16 particles with the Yukawa repulsion exp(−2r)/r in a periodic 3D cell

16 identical classical particles lie in a periodic cell of volume 16, which is a 1 : 1 : √2 box. They and their images interact by v(r) = exp(−2r)/r. Enclose e₀, the least value of the energy per particle e.

Bounds, including the one on the difference from the infinite crystal, are rounded outwards (lower ones down, upper ones up). Gaps come from the printed bounds.

The edges are 2.245, 2.245, 3.175, and the wave exp(2πik·x) with indices (n₁ n₂ n₃) has k² = q/10.079, where q = 2n₁² + 2n₂² + n₃². Take Ewald's split v = s + w with s = ∫ exp(−τr²) exp(−1/τ) dτ/√(πτ) over τ > π, and let a hat denote the Fourier transform. Then e = b + ½ Σ s(r) + ½ Σ m ŵ(k). The first sum is over a particle's partners and images, averaged over particles, and the second over k ≠ 0, with m = |Σ exp(2πik·x)|²/256. The constant is b = [ŵ(0) − w(0)]/2 = 0.840121803. Both sums are nonnegative, so e₀ ≥ 0.8401.

A Bravais lattice fits if its reciprocal basis has integer indices with determinant ±16. The best found are:
basis | q | first three r (partners) | ½ Σ s | ½ Σ m ŵ | e, at most
(2 0 2) (0 2 2) (2 0 −2) | 12, 12, 12 | 1.122 (12), 1.587 (6), 1.944 (24) | 0.02019431 | 0.01985343 | 0.88016955
(2 −1 1) (2 1 −1) (1 −1 −3) | 11, 11, 13 | 0.972 (2), 1.078 (2), 1.148 (2) | 0.02393 | 0.02236 | 0.88642
(1 0 3) (1 −2 1) (2 0 −2) | 11, 11, 12 | 0.972 (2), 1.122 (6), 1.255 (4) | 0.02412 | 0.02271 | 0.88696
(1 2 0) (2 0 −2) (2 0 2) | 10, 12, 12 | 1.012 (4), 1.122 (2), 1.255 (4) | 0.02404 | 0.02288 | 0.88705
None of 304 numerical descents beats the first.

Following Delsarte and Yudin, move a function g(x) = Σ g_k cos(2πk·x)/16 from the first sum to the second. Both stay nonnegative if g lies below s summed over images and g_k ≥ −ŵ(k), and the bound rises by [g₀ − g(0)]/2. Linear programs find g, and Taylor bounds on boxes prove the inequality. Gaps are relative to the 0.0400 between b and the upper bound. Unused waves have g_k = 0, so their ½ Σ m ŵ is dropped, which is listed for the best trial on the same scale. The relaxed (dual) optimum can give an unused wave an impossible m ≤ −0.002, and the first with k² < 5.5 is named.
q up to | waves | lower bound | gap | dropped | violated | seconds
3 | 14 | 0.8429 | 93% | 50% | m(0 0 2) = −0.72 | 0.3
6 | 36 | 0.8568 | 58% | 50% | m(1 1 2) = −0.29 | 0.4
12 | 98 | 0.87041 | 24% | 7.1% | m(2 0 3) = −0.030 | 0.5
24 | 252 | 0.8801489 | 0.052% | under 0.1% | – | 0.7 (second of two passes)
36 | 480 | 0.88016875 | 0.0020% | under 0.1% | – | 0.5 (second of two passes)
So 0.88016875 ≤ e₀ ≤ 0.88016955. The smallest gaps also reflect the solver's tolerance, which tightens from row to row.

Some waves of the best certificate, with m averaged over those related by symmetry (uncertified; 0 means zero within the solvers' tolerance):
indices | number | q | k | ŵ | ŵ + g_k | m, relaxed | m, trial
(0 0 1) | 2 | 1 | 0.315 | 0.845 | 0.878 | 0 | 0
(1 0 0) | 4 | 2 | 0.445 | 0.414 | 0.427 | 0 | 0
(1 0 1) | 8 | 3 | 0.546 | 0.228 | 0.229 | 0 | 0
(0 0 2) | 2 | 4 | 0.630 | 0.134 | 0.132 | 0 | 0
(1 1 1) | 8 | 5 | 0.704 | 0.0816 | 0.0720 | 0 | 0
(1 0 2) | 8 | 6 | 0.772 | 0.0512 | 0.0410 | 0 | 0
(1 1 2) | 8 | 8 | 0.891 | 0.0214 | 0.0117 | 0 | 0
(2 0 0) | 4 | 8 | 0.891 | 0.0214 | 0.00952 | 0 | 0
(0 0 3) | 2 | 9 | 0.945 | 0.0141 | 0.0039 | 0 | 0
(2 0 1) | 8 | 9 | 0.945 | 0.0141 | 0.00412 | 0 | 0
(2 1 0) | 8 | 10 | 0.996 | 0.00938 | 6.1×10⁻⁵ | 0 | 0
(1 0 3) | 8 | 11 | 1.045 | 0.00630 | 4.9×10⁻⁶ | 0 | 0
(2 1 1) | 16 | 11 | 1.045 | 0.00630 | 1.8×10⁻⁶ | 0 | 0
(2 0 2) | 8 | 12 | 1.091 | 0.00426 | 0 | 1 | 1
(1 1 3) | 8 | 13 | 1.136 | 0.00289 | 5.8×10⁻⁶ | 0 | 0
(2 1 2) | 16 | 14 | 1.179 | 0.00198 | 1.6×10⁻⁶ | 0 | 0
(0 0 4) | 2 | 16 | 1.260 | 0.000936 | 0 | 1 | 1
(2 2 0) | 4 | 16 | 1.260 | 0.000936 | 0 | 1 | 1
(2 0 3) | 8 | 17 | 1.299 | 0.000647 | 3.8×10⁻⁶ | 0 | 0
(2 2 1) | 8 | 17 | 1.299 | 0.000647 | 5.3×10⁻⁶ | 0 | 0

The infinite fcc crystal has e = 0.880169541. The trial matches that, and nothing in this cell is more than 8.0×10⁻⁷ lower.